A ring of 17 squares around 1/10 of a flux quantum

A B C D E F
G ○ ○ H I J
K L ○ M · ·
N O P Q · ·

A flux f = 1/10 threads the hole ○, and the lettered unit squares are field-free, with Neumann walls. Bound the lowest eigenvalue λ₁ of the continuum magnetic Laplacian.

Bounds, including those on the difference between two levels, are rounded outwards (lower ones down, upper ones up). Gaps and that difference come from the printed bounds.

For an upper bound, let ψ have constant modulus, and let its phase change only across the strips from the hole to the outside: B, C, G, M and P of length 1; KL and LO of length 2; HIJ of length 3. They cross at right angles in L, and add like resistors, to Σ1/length = 19/3, so λ₁ ≤ (π/5)²/(17×19/3) ≤ 0.00367.

From below, split ψ into its means on the squares and a remainder, which costs at least π². That gives 1/λ₁ ≤ 1/a + 1/π², where a is the lowest level of the squares' graph Laplacian, with the phase π/5 on OP. Less 0.00215, that matrix has these Gaussian pivots:

square | neighbours | diagonal | pivot
A | B G | 1.99785 | 1.998
B | A C | 1.99785 | 1.497
C | B D | 1.99785 | 1.330
D | C E H | 2.99785 | 2.246
E | D F I | 2.99785 | 2.553
F | E J | 1.99785 | 1.606
G | A K | 1.99785 | 1.212
H | D I M | 2.99785 | 2.441
I | E H J | 2.99785 | 1.895
J | F I | 1.99785 | 0.476
K | G L N | 2.99785 | 2.142
L | K O | 1.99785 | 1.531
M | H Q | 1.99785 | 1.122
N | K O | 1.99785 | 1.381
O | L N P | 2.99785 | 1.102
P | O Q | 1.99785 | 1.091
Q | M P | 1.99785 | 0.00014

All 17 are positive, so a > 0.00215 and λ₁ ≥ 0.00214. On Crouzeix–Raviart triangles of diameter h:

h | edges | Liu's bound | linear Ritz | gap/Ritz | time
1 | 116 | 0.00236 | 0.00293 | 19% | 10 ms
1/2 | 436 | 0.00250 | 0.00273 | 8.4% | 20 ms
1/4 | 1688 | 0.002559 | 0.002648 | 3.4% | 40 ms
1/8 | 6640 | 0.002584 | 0.002620 | 1.4% | 0.2 s

Given Liu's bound on a higher level, Lehmann–Goerisch with quartic elements encloses two.

f | graph bound | given | λ₁ | λ₂ | strips' bound
1/12 | 0.00148 | λ₃ ≥ 0.389 | 0.001808 to 0.001809 | 0.1594 to 0.1595 | π²/3876 ≤ 0.00255
1/10 | 0.00214 | λ₃ ≥ 0.39 | 0.002601 to 0.002602 | 0.1573 to 0.1574 | 3π²/8075 ≤ 0.00367
1/6 | 0.00595 | λ₃ ≥ 0.398 | 0.007191 to 0.007193 | 0.1460 to 0.1461 | π²/969 ≤ 0.0102
1/4 | 0.0131 | λ₃ ≥ 0.41 | 0.01601 to 0.01602 | 0.1274 to 0.1275 | 3π²/1292 ≤ 0.0230
1/3 | 0.0231 | λ₃ ≥ 0.421 | 0.02795 to 0.02796 | 0.1066 to 0.1067 | 4π²/969 ≤ 0.0408
5/12 | 0.0348 | λ₃ ≥ 0.428 | 0.04213 to 0.04214 | 0.08650 to 0.08651 | 25π²/3876 ≤ 0.0637
1/2 | 0.0432 | λ₃ ≥ 0.43 | 0.05228 to 0.05229 | 0.07426 to 0.07427 | 3π²/323 ≤ 0.0917

At f = 1/2 they avoid crossing by 0.0219 to 0.0220, and the lower quartic state has these probabilities, in percent and uncertified:

 1.0  2.9  6.2  9.5 11.8 13.1
 0.2    ○    ○  9.7 11.7 13.0
 0.3  0.8    ○  7.9    ·    ·
 0.8  1.6  3.6  5.9    ·    ·